Casimir bounds for a Heisenberg magnet in a field on a graph of five sites and seven bonds

Site i has spin sᵢ and spin vector Sᵢ (ħ = 1). Enclose the lowest eigenvalue E₀ of
  (a) H = S₁·S₂ + S₁·S₃ + 4S₂·S₃ + S₂·S₄ + S₂·S₅ + S₃·S₄ + S₃·S₅ − 8Σᵢ Sᵢᶻ, with all spins 3/2
  (b) H = S₁·S₂ + S₁·S₃ + 2S₂·S₃ + S₂·S₄ + S₂·S₅ + S₃·S₄ + S₃·S₅ − 5Σᵢ Sᵢᶻ, with all spins 5/2

Bounds are rounded outwards (lower ones down, upper ones up). Percentages come from the rounded numbers as printed.

(a) Giving each term its own lowest eigenvalue, E₀ ≥ −195/2. Larger blocks can do better, and the addition of angular momenta solves some of them.

If the spins of two groups of sites add up to p ≥ q, the scalar product of their spin vectors is at least −q(p + 1). Two groups of sites whose spins add up to p and q have, at total spin S, a scalar product of at least [S(S+1) − p(p+1) − q(q+1)]/2. When a block's field μ equals one of its allowed values of S, S(S+1)/2 − μS is least there. Allowing single bonds to take shares of the field, write H as the sum of the left sides in
  4(−S₁ᶻ) ≥ −6
  4(−S₄ᶻ) ≥ −6
  4(−S₅ᶻ) ≥ −6
  S₁·S₂ − 2(S₁ + S₂)ᶻ ≥ (6 − 2·(15/4))/2 − 4 = −19/4
  S₁·S₃ − 2(S₁ + S₃)ᶻ ≥ −19/4
  2S₂·S₃ ≥ −2·(3/2)·(5/2) = −15/2
  2[S₂·S₃ − (S₂ + S₃)ᶻ] ≥ 2[(2 − 2·(15/4))/2 − 1] = −15/2
  S₂·S₄ − 2(S₂ + S₄)ᶻ ≥ −19/4
  S₂·S₅ − 2(S₂ + S₅)ᶻ ≥ −19/4
  S₃·S₄ − 2(S₃ + S₄)ᶻ ≥ −19/4
  S₃·S₅ − 2(S₃ + S₅)ᶻ ≥ −19/4
The shared terms add up: −4 − 1·2 − 1·2 = −8 for S₁ᶻ, S₄ᶻ, S₅ᶻ; −1·2 − 2 − 1·2 − 1·2 = −8 for S₂ᶻ, S₃ᶻ; 2 + 2 = 4 for S₂·S₃. So E₀ ≥ −123/2 = −61.5.

Allowing stars (a site with some of its neighbours), write H as the sum of the left sides in
  4[S₂·S₃ − (S₂ + S₃)ᶻ] ≥ 4[(2 − 2·(15/4))/2 − 1] = −15
  S₂·(S₁ + S₄ + S₅) − 4(S₁ + S₂ + S₄ + S₅)ᶻ ≥ (20 − 15/4 − 99/4)/2 − 16 = −81/4
  S₃·(S₁ + S₄ + S₅) − 4(S₁ + S₃ + S₄ + S₅)ᶻ ≥ −81/4
Here −4 − 1·4 = −8 for S₂ᶻ, S₃ᶻ; −1·4 − 1·4 = −8 for S₁ᶻ, S₄ᶻ, S₅ᶻ. So E₀ ≥ −111/2 = −55.5.

Over all pairs of a group with total spin S, Σ Sᵢ·Sⱼ = [S(S+1) − Σ sᵢ(sᵢ+1)]/2. Allowing fully connected groups, write H as the sum of the left sides in
  (11/2)(−S₁ᶻ) ≥ −33/4
  (11/2)(−S₄ᶻ) ≥ −33/4
  (11/2)(−S₅ᶻ) ≥ −33/4
  (1/2)S₂·S₃ ≥ −(1/2)·(3/2)·(5/2) = −15/8
  (1/2)[S₂·S₃ − (S₂ + S₃)ᶻ] ≥ (1/2)[(2 − 2·(15/4))/2 − 1] = −15/8
  S₁·S₂ + S₁·S₃ + S₂·S₃ − (5/2)(S₁ + S₂ + S₃)ᶻ ≥ (35/4 − 3·(15/4))/2 − 25/4 = −15/2
  S₂·S₃ + S₂·S₄ + S₃·S₄ − (5/2)(S₂ + S₃ + S₄)ᶻ ≥ −15/2
  S₂·S₃ + S₂·S₅ + S₃·S₅ − (5/2)(S₂ + S₃ + S₅)ᶻ ≥ −15/2
Here −11/2 − 1·(5/2) = −8 for S₁ᶻ, S₄ᶻ, S₅ᶻ; 1/2 + 1/2 + 1 + 1 + 1 = 4 for S₂·S₃; −1/2 − 1·(5/2) − 1·(5/2) − 1·(5/2) = −8 for S₂ᶻ, S₃ᶻ. So E₀ ≥ −51.

For an upper bound, take the state with
  the singlet S₂·S₃ = −15/4
  S₁ᶻ = S₄ᶻ = S₅ᶻ = 3/2
A bond between separate factors of the state gives ⟨Sᵢᶻ⟩⟨Sⱼᶻ⟩. This gives ⟨H⟩ = 4·(−15/4) − 8·(9/2) = −51. The bounds meet, so E₀ = −51.

(b) Term by term, E₀ ≥ −265/2.

Allowing single bonds to take shares of the field, write H as the sum of the left sides in
  −S₁ᶻ ≥ −5/2
  2(−S₄ᶻ) ≥ −5
  2(−S₅ᶻ) ≥ −5
  S₁·S₂ − 2(S₁ + S₂)ᶻ ≥ (6 − 2·(35/4))/2 − 4 = −39/4
  S₁·S₃ − 2(S₁ + S₃)ᶻ ≥ −39/4
  2S₂·S₃ ≥ −2·(5/2)·(7/2) = −35/2
  S₂·S₄ − (S₂ + S₄)ᶻ ≥ (2 − 2·(35/4))/2 − 1 = −35/4
  S₂·S₅ − 2(S₂ + S₅)ᶻ ≥ −39/4
  S₃·S₄ − 2(S₃ + S₄)ᶻ ≥ −39/4
  S₃·S₅ − (S₃ + S₅)ᶻ ≥ −35/4
Here −1 − 1·2 − 1·2 = −5 for S₁ᶻ; −2 − 1 − 1·2 = −5 for S₄ᶻ; −2 − 1·2 − 1 = −5 for S₅ᶻ; −1·2 − 1 − 1·2 = −5 for S₂ᶻ; −1·2 − 1·2 − 1 = −5 for S₃ᶻ. So E₀ ≥ −173/2 = −86.5.

Allowing stars, write H as the sum of the left sides in
  (5/28)S₂·S₃ ≥ −(5/28)·(5/2)·(7/2) = −25/16
  (5/4)[S₂·S₃ − (S₂ + S₃)ᶻ] ≥ (5/4)[(2 − 2·(35/4))/2 − 1] = −175/16
  (5/14)[S₂·(S₁ + S₄) − (7/2)(S₁ + S₂ + S₄)ᶻ] ≥ (5/14)[(63/4 − 35/4 − 30)/2 − 49/4] = −475/56
  (5/14)[S₂·(S₁ + S₅) − (7/2)(S₁ + S₂ + S₅)ᶻ] ≥ −475/56
  (5/14)[S₂·(S₄ + S₅) − (7/2)(S₂ + S₄ + S₅)ᶻ] ≥ −475/56
  (2/7)S₂·(S₁ + S₃ + S₄ + S₅) ≥ −(2/7)·(5/2)·11 = −55/7
  (5/14)[S₃·(S₁ + S₄) − (7/2)(S₁ + S₃ + S₄)ᶻ] ≥ −475/56
  (5/14)[S₃·(S₁ + S₅) − (7/2)(S₁ + S₃ + S₅)ᶻ] ≥ −475/56
  (5/14)[S₃·(S₄ + S₅) − (7/2)(S₃ + S₄ + S₅)ᶻ] ≥ −475/56
  (2/7)S₃·(S₁ + S₂ + S₄ + S₅) ≥ −55/7
Here 5/28 + 5/4 + 2/7 + 2/7 = 2 for S₂·S₃; −5/4 − (5/14)·(7/2) − (5/14)·(7/2) − (5/14)·(7/2) = −5 for S₂ᶻ, S₃ᶻ; 5/14 + 5/14 + 2/7 = 1 for S₁·S₂, S₂·S₄, S₂·S₅, S₁·S₃, S₃·S₄, S₃·S₅; −(5/14)·(7/2) − (5/14)·(7/2) − (5/14)·(7/2) − (5/14)·(7/2) = −5 for S₁ᶻ, S₄ᶻ, S₅ᶻ. So E₀ ≥ −2215/28 ≥ −79.1072.

Allowing fully connected groups, write H as the sum of the left sides in
  (1/3)[S₂·(S₁ + S₄ + S₅) − 6(S₁ + S₂ + S₄ + S₅)ᶻ] ≥ (1/3)[(42 − 35/4 − 255/4)/2 − 36] = −205/12
  (1/3)[S₃·(S₁ + S₄ + S₅) − 6(S₁ + S₃ + S₄ + S₅)ᶻ] ≥ −205/12
  (2/3)[S₁·S₂ + S₁·S₃ + S₂·S₃ − (3/2)(S₁ + S₂ + S₃)ᶻ] ≥ (2/3)[(15/4 − 3·(35/4))/2 − 9/4] = −9
  (2/3)[S₂·S₃ + S₂·S₄ + S₃·S₄ − (3/2)(S₂ + S₃ + S₄)ᶻ] ≥ −9
  (2/3)[S₂·S₃ + S₂·S₅ + S₃·S₅ − (3/2)(S₂ + S₃ + S₅)ᶻ] ≥ −9
Here 1/3 + 2/3 = 1 for S₁·S₂, S₂·S₄, S₂·S₅, S₁·S₃, S₃·S₄, S₃·S₅; −(1/3)·6 − (2/3)·(3/2) − (2/3)·(3/2) − (2/3)·(3/2) = −5 for S₂ᶻ, S₃ᶻ; −(1/3)·6 − (1/3)·6 − (2/3)·(3/2) = −5 for S₁ᶻ, S₄ᶻ, S₅ᶻ; 2/3 + 2/3 + 2/3 = 2 for S₂·S₃. So E₀ ≥ −367/6 ≥ −61.1667. Allowing bipartite blocks (two groups with every bond between them) gains nothing.

For an upper bound, take the state with
  S₃ and S₂ coupled to spin 1 down, with scalar product −31/4 and ⟨S₂ᶻ⟩ = ⟨S₃ᶻ⟩ = −1/2
  S₁ᶻ = S₄ᶻ = S₅ᶻ = 5/2
The moments follow from a rule: if spins p and q are coupled to total spin S with Sᶻ = S, the first has the mean z component [S(S+1) + p(p+1) − q(q+1)]/(2S + 2). This gives ⟨H⟩ = (5/2)·(−1/2) + (5/2)·(−1/2) + 2·(−31/4) + (−1/2)·(5/2) + (−1/2)·(5/2) + (−1/2)·(5/2) + (−1/2)·(5/2) − 5·(13/2) = −111/2 = −55.5.

Hence −61.1667 ≤ E₀ ≤ −55.5, a gap of 10% of the trial energy's depth below the spectrum's mean (at 0). Numerically (uncertified) E₀ ≈ −56.5000, so the lower bound has 82% of the slack.